Weighted clusters for the SU(3) Heisenberg model on the kagome lattice with fully connected hexagons, J = (0.2, 0.3, 1)

SU(3) spins, each with three colours, sit on the infinite kagome lattice with fully connected hexagons. Its 2D cell has three sites (A1 to A3), and A2(0,−1) is A2 shifted by (0,−1) cells. Each cell's 15 bonds form three symmetry classes:
class 1, J₁ = 0.2: A1–A2, A1–A2(0,−1), A1–A3, A1–A3(1,−1), A2–A3, A2–A3(1,0) (making a connected net)
class 2, J₂ = 0.3: A1–A2(−1,0), A1–A2(1,−1), A1–A3(1,0), A1–A3(0,−1), A2–A3(0,1), A2–A3(1,−1) (second neighbours, making separate nets)
class 3, J₃ = 1: A1–A1(1,0), A2–A2(1,−1), A3–A3(0,1) (diameters of the hexagons, making chains)
H = Σ J Pᵢⱼ counts each bond once. Pᵢⱼ swaps two sites' colours. Bound the ground-state energy per site, e.

Bounds are rounded outwards (lower ones down, upper ones up), and a tiny safety margin can shift even round values. Gaps and percentages come from the printed numbers.

Let p₁, p₂, p₃ be the means of ⟨P⟩ over each class. Then e = 0.4 p₁ + 0.6 p₂ + p₃. The contents of Young diagrams with at most three rows show 2p₁ + 2p₃ ≥ −2 on a four-arm star (A1, A2, A3, A1(1,0), A1(−1,0)) and 2p₂ + 2p₃ ≥ −2 on a four-arm star (A1, A1(1,0), A1(−1,0), A2(−1,0), A3(1,0)). Multiplying by 0.2 and 0.3 and summing gives e ≥ −1.0000.

Any state bounds e from above. These repeat a unit along the given cell vectors, perhaps with commuting or disjoint gates on top, so that interval arithmetic can evaluate them on the infinite lattice.
optimized unit | repeated by | e ≤
nine unentangled spins | (1,1) (1,−2) | 0.2 + 10⁻⁶
two 9-site clusters | (3,−3) (1,1) | −0.2798
two 9-site clusters joined by four 3-site gates | (3,−3) (1,1) | −0.3534

For Anderson's cluster bound, spread one cell's total couplings, 1.2 for p₁, 1.8 for p₂ and 3 for p₃, over the matching terms in a cluster, to make an operator W. Averaged over its symmetry copies, ⟨W⟩ = 3e in the ground state, so e ≥ λ/3 for its lowest eigenvalue λ. The weights can be tuned, and other terms added with weights that cancel over equivalent places, since neither changes that average. These are five of 38 clusters tried with tuned weights, each the best trade-off of bound and simplicity in its size range, except II, picked as a weaker contrast:
I, a tetrahedron with one of its 20 neighbours: A1, A3, A2(−1,0), A3(0,−1), A3(0,−2)
II, a 6-site simplex: A1, A3, A1(−1,0), A2(−1,0), A2(0,−1), A3(0,−1)
III, a 5-site simplex with two of its 22 neighbours: A1, A3, A1(−1,0), A2(−1,0), A3(0,−1), A2(0,−1), A2(−2,1)
IV, a 5-site simplex with four of its 22 neighbours: A1, A3, A1(−1,0), A2(−1,0), A3(0,−1), A2(0,−1), A2(−2,1), A3(−1,1), A1(−2,1)
V, A1 with its ten neighbours: A1, A1(1,0), A1(−1,0), A2, A3, A2(0,−1), A3(1,−1), A2(−1,0), A3(1,0), A3(0,−1), A2(1,−1)

The table has certified lower bounds on e, with the number of free weights in brackets. The gap is from a row's best bound to the best trial state's energy, relative to 1.0201, that state's depth below the infinite-temperature energy 2/3.
cluster | sites | bonds by class | equal weights | tuned weights | added pair terms | added three-site terms | gap | seconds
I | 5 | 2+3+2 | −1.0179 | −0.8898 (2) | none free | none free | 53% | 0.1
II | 6 | 6+6+3 | −1.0001 | none free | none free | none free | 63% | <0.1
III | 7 | 6+6+4 | −0.8255 | −0.7165 (7) | none free | −0.7091 (16) | 35% | 0.5
IV | 9 | 8+9+4 | −0.8986 | −0.7006 (10) | −0.6998 (12) | −0.6948 (30) | 33% | 3
V | 11 | 14+12+6 | −0.8248 | −0.6930 (7) | −0.6928 (9) | not run | 33% | 13
On V, tuned weights close 28% of the gap from −0.8248 and added pair terms 0.042%. The 5 sites of I beat the 6 of II by 0.1103.

Number the sites of V from 1 to 11. Each row's terms share its weight evenly.
for | terms | equal weight | mean in a ground state of that W | tuned weight
p₁ | 1–4, 1–5, 1–6, 1–7 | 12/35 | 0.282 | 0.78
p₁ | 2–9, 2–11, 3–8, 3–10 | 12/35 | 0.155 | 0.39
p₁ | 4–5, 6–7 | 6/35 | 0.169 | 0
p₁ | 4–9, 5–8, 6–10, 7–11 | 12/35 | 0.002 | 0.03
p₂ | 1–8, 1–9, 1–10, 1–11 | 0.6 | 0.215 | 1.25
p₂ | 2–4, 2–7, 3–5, 3–6 | 0.6 | 0.043 | 0.51
p₂ | 4–7, 5–6 | 0.3 | 0.099 | 0.02
p₂ | 8–10, 9–11 | 0.3 | −0.099 | 0.02
p₃ | 1–2, 1–3 | 1 | −0.826 | 2.88
p₃ | 4–11, 5–10, 6–8, 7–9 | 2 | −0.991 | 0.12
Equal weights let p₂ be −0.099 on 8–10 but 0.215 on the equivalent 1–8. Tuning gives these two terms the weights 0.010 and 0.31, and both means become 0.235 in a mixture of the tuned W's lowest states. For the Young diagrams [5,5,1], [5,3,3], [5,4,2], [4,4,3], [6,3,2], W's lowest levels are −2.0795, −2.0794, −2.0789, −2.0785, −2.0590, and no other sector goes below the least of them. With these rounded weights, interval Cholesky factorization proves W ≥ −2.0795, so e ≥ −0.6932. The table's −0.6930 comes from a separate certificate, with the weights tuned to seven decimals.

The best lower bound is the table's entry for V with added pair terms, whose certificate isn't printed. So −0.6928 ≤ e ≤ −0.3534, which is 0.5534 to 0.8928 below the unentangled state's 0.2.
uncertified mean | optimum of cluster V | best trial state | difference × coefficient in e
p₁ | 0.3317 | 0.3573 | 0.0102
p₂ | 0.2364 | 0.2725 | 0.0217
p₃ | −0.9673 | −0.6599 | 0.3074
The last column adds up to 0.3393, which differs from cluster V's gap of 0.3394 owing to rounding.

Retuning cluster IV, without added terms, at other values of J₂ gives these bounds, beside its uncertified means:
J₂ | e ≥ | p₁ | p₂ | p₃
−0.3 | −1.1952 | 0.08 | 0.64 | −0.84
−0.1 | −0.9842 | 0.14 | 0.42 | −0.95
0.1 | −0.8223 | 0.19 | 0.39 | −0.97
0.5 | −0.6503 | 0.36 | 0.05 | −0.84
0.7 | −0.6722 | 0.38 | −0.17 | −0.58
1.1 | −0.9174 | 0.37 | −0.39 | −0.20
Used as a trial state at another J₂, the original ground state has energy e + (2p₂)(J₂ − 0.3), which can't be below that row's bound. Since e ≤ −0.3534, J₂ = 1.1 gives p₂ ≥ (−0.9174 + 0.3534)/1.6 ≥ −0.353 and J₂ = −0.3 gives p₂ ≤ (−1.1952 + 0.3534)/(−1.2) ≤ 0.702.